Bottom of the lowest band, from local energies, in a face-centred cubic lattice with space group Fd3̄m

A particle in the infinite continuum has H = −∇² + V, where

V = 2 C₁ − 0.6 C₂ + 3 C₃
C₁ = sin(x + y) sin z + cos(x − y) cos z
C₂ = cos(2x + 2y) − cos(2x − 2y) + cyclic
C₃ = cos 2x cos 2y cos 2z

Lengths are in units of a/2π and energies of (2πħ/a)²/2m, for a cube of side a. Reciprocal vectors G = (h, j, l) have integer entries that are all even or all odd, and |G|² = h² + j² + l². Bound the least energy E₀, which is measured from V's mean. “+ cyclic” adds the two images, under x → y → z → x, of all the terms before it in its sum.

Bounds are rounded outwards (lower ones down, upper ones up). Percentages come from the printed numbers.

Term by term V ≥ −(2×2 + 0.6×6 + 3×1) = −10.6, and subdividing the cell proves V ≥ v = −3.28. To improve on E₀ ≥ −3.28, write H = (∇ + ∇S)†·(∇ + ∇S) + ε, with S real and periodic. Here ε = V + ∇²S − |∇S|² is the local energy of exp(−S). The first term is nonnegative and annihilates exp(−S), so min ε ≤ E₀ ≤ max ε (Barta).

Build S from C₁, C₂ and C₃. Each symmetrized wave C below has −∇²C = tC, so its coefficient in ∇Cᵢ·∇Cⱼ is that in CᵢCⱼ times (tᵢ + tⱼ − t)/2.

wave | t | size at most
C₁ | 3 | 2
C₂ | 8 | 6
C₃ | 12 | 1
C₄ = cos(3x + y + z) + cos(3x + y − z) + cos(3x − y + z) − cos(3x − y − z) + cyclic | 11 | 12
C₅ = cos 4x + cos 4y + cos 4z | 16 | 3
C₆ = cos(3x + 3y + z) − cos(3x + 3y − z) + cos(3x − 3y + z) + cos(3x − 3y − z) + cyclic | 19 | 12
C₇ = cos 4x sin 2y sin 2z + cyclic | 24 | 3
C₈ = sin(3x + 3y) sin 3z + cos(3x − 3y) cos 3z | 27 | 2
C₉ = cos(4x + 4y) + cos(4x − 4y) + cyclic | 32 | 6
C₁₀ = sin 4x sin 4y cos 2z + cyclic | 36 | 3
C₁₁ = cos 4x cos 4y cos 4z | 48 | 1

C₁² = 1/2 − (1/4) C₂ + (1/2) C₃, so |∇C₁|² = 3/2 + (1/4) C₂ − (3/2) C₃
C₁C₂ = −(3/2) C₁ + (1/2) C₄ − (1/4) C₆, so ∇C₁·∇C₂ = −6 C₁ + C₆
C₁C₃ = (1/8) C₁ + (1/16) C₄ + (1/16) C₆ + (1/8) C₈, so ∇C₁·∇C₃ = (3/4) C₁ + (1/8) C₄ − (1/8) C₆ − (3/4) C₈
C₂² = 3 − 2 C₂ − 2 C₅ − 4 C₇ + (1/2) C₉, so |∇C₂|² = 24 − 8 C₂ + 16 C₇ − 4 C₉
C₂C₃ = −(1/2) C₁₀, so ∇C₂·∇C₃ = 4 C₁₀
C₃² = 1/8 + (1/8) C₅ + (1/16) C₉ + (1/8) C₁₁, so |∇C₃|² = 3/2 + (1/2) C₅ − (1/4) C₉ − (3/2) C₁₁

For S = s₁C₁ + s₂C₂ + s₃C₃, ε has mean −1.5 s₁² − 24 s₂² − 1.5 s₃², and its terms include C₁ times 2 − 3 s₁ + 12 s₁s₂ − 1.5 s₁s₃, C₂ times −0.6 − 8 s₂ − 0.25 s₁² + 8 s₂² and C₃ times 3 − 12 s₃ + 1.5 s₁².

The coefficients 2/3, −0.075 and 0.25 would make ∇²S cancel V. Tuned for a term-by-term estimate, S = 0.46 C₁ − 0.076 C₂ + 0.27 C₃ gives
ε = −0.565374 + 0.01418 C₁ + 0.001308 C₂ + 0.0774 C₃ − 0.03105 C₄ − 0.03645 C₅ + 0.10097 C₆ − 0.092416 C₇ + 0.1863 C₈ + 0.041329 C₉ + 0.16416 C₁₀ + 0.10935 C₁₁.
The waves add up to at most 3.3069 in size, so E₀ ≥ −3.873, which is no better than v.

Tuned for the true minimum, S = 0.36 C₁ − 0.052 C₂ + 0.23 C₃ gives
ε = −0.338646 + 0.57116 C₁ − 0.194768 C₂ + 0.4344 C₃ − 0.0207 C₄ − 0.02645 C₅ + 0.05814 C₆ − 0.043264 C₇ + 0.1242 C₈ + 0.024041 C₉ + 0.09568 C₁₀ + 0.07935 C₁₁.
Subdivision proves −0.740 ≤ ε ≤ 2.41 everywhere.

Since min ε is concave in S, it can be maximized numerically, and then proved by subdivision. The listed waves join S in order of their terms' sizes in the last ε above. The shortfall is measured from the upper end of −0.54429 ≤ E₀ ≤ −0.54428, which Ritz's method and a Schur complement give in 795 fully symmetric functions (the ground state is positive, so it has that symmetry).

waves in S | rounded coefficients of C₁, C₂, C₃ | E₀ ≥ | relative shortfall | time
C₁, C₂ and C₃ | 0.35, −0.051, 0.23 | −0.733 | 35% | 2.5 s
+ C₆, C₁₀ | 0.37, −0.057, 0.24 | −0.707 | 30% | 0.8 s
+ C₄, C₈, C₉ | 0.41, −0.064, 0.25 | −0.654 | 20% | 0.8 s
+ C₅, C₇, C₁₁ | 0.43, −0.067, 0.26 | −0.571 | 4.9% | 1.3 s
+ 11 more from the previous row's ε | 0.45, −0.071, 0.27 | −0.5536 | 1.7% | 1.7 s

The dual of the first row minimizes the energy over densities subject only to the uncertainty relation ⟨−∇²⟩ ≥ (9/4) ⟨C₁⟩²/⟨3/2 + (1/4) C₂ − (3/2) C₃⟩ and those for other mixtures of C₁, C₂ and C₃. These means are uncertified:

mean of | relaxed density | ground state
C₁ | −0.34 | −0.33
C₂ | 0.27 | 0.15
C₃ | −0.075 | −0.042
−∇² | 0.34 | 0.32

Second-order perturbation theory gives −2²×(1/2)/3 − 0.6²×3/8 − 3²×(1/8)/12 ≈ −0.8954, which is provably too low, by about 65% of |E₀|.